A Landau-level droplet of four spin-polarized fermions at L = 13 with V₁ repulsion: bounds from smaller clusters

Four spin-polarized fermions in the plane are restricted to one Landau level, with orbitals of angular momentum 0, 1, 2, … and total angular momentum L = 13, which leaves 11 states. A pair of relative angular momentum m (odd) has the energy V_m = 1 at m = 1 and 0 beyond. Bound the least interaction energy E.

Bounds are rounded outwards (lower ones down, upper ones up). Gaps come from the printed numbers.

The energy is Σ V_m n_m, where n_m ≥ 0 is the mean number of pairs with that m, so conditions on the n_m bound it from below. The m of the 6 pairs sum to 4/2 times the part of L that isn't in the centre of mass, so Σ m n_m ≤ 4·13/2 = 26, a mean m ≤ 13/3. That allows n₃ = 6, so it gives only E ≥ 0.

The guiding-centre structure factor at wave number √x is a mean square. Averaged over directions, that says S(x) = 2 exp(x/2) + Σ n_m L_m(x) ≥ 0, with Laguerre's L_m. With the first term rounded up, that optimum has S(1) ≈ 3.3 + 6·(−0.667) ≈ −0.7. Imposing it at 19 points up to x = 5 moves the optimum to n₃ ≈ 4.49, n₅ ≈ 0.573 and n₇ ≈ 0.935, and gains nothing.

Clusters give another bound. Let e_k(M) be the least energy of k particles with angular momentum M. Any k of the four have the same energy per pair as the whole, and a mean internal M ≤ 13(k − 1)/3, so the lower convex hull of e_k over all M ≤ 13 bounds that energy. Only M near the mean are listed, but the hull also takes in the others, bounded by diagonalization or by the hull for k − 1.
k = 3, mean M ≤ 26/3: for M = 4 to 13, e₃ ≥ 2.25, 1.6875, 0.5625, 0.5625, 0.5625, 0, 0, 0, 0, 0. The one internal state at M = 6 has (9 V₁ + 30 V₃ + 9 V₅)/16. The hull rests on M = 6 and 9, so E ≥ (6/3)·[(1/9)·0.5625 + (8/9)·0] ≥ 0.12.

From above, the best single configuration, in the orbitals 1, 3, 4, 5, has n₁, n₃, …, n₁₃ ≈ 1.91, 1.14, 1.47, 0.98, 0.49, 0, 0 and, from all its unrounded n_m, E ≤ 1.92. Diagonalization gives 1.29, 2.43, 1.08, 0.54, 0.52, 0.14, 0 and E ≤ 1.30, with one unit of L in the centre of mass.
bound | largest matrix | E ≥ | gap/1.30 | time
pairs | 1 | 0.00 | 100% | –
pairs and S(x) | 1 | 0.00 | 100% | <1 ms
k = 3 | 14 | 0.12 | 91% | 10 ms

For L = 10 to 15, the best of these methods, rerun at each L, put E in [0.87, 1.54], [0.62, 1.54], [0.37, 1.30], [0.12, 1.30], [0.00, 0.46], [0.00, 0.46].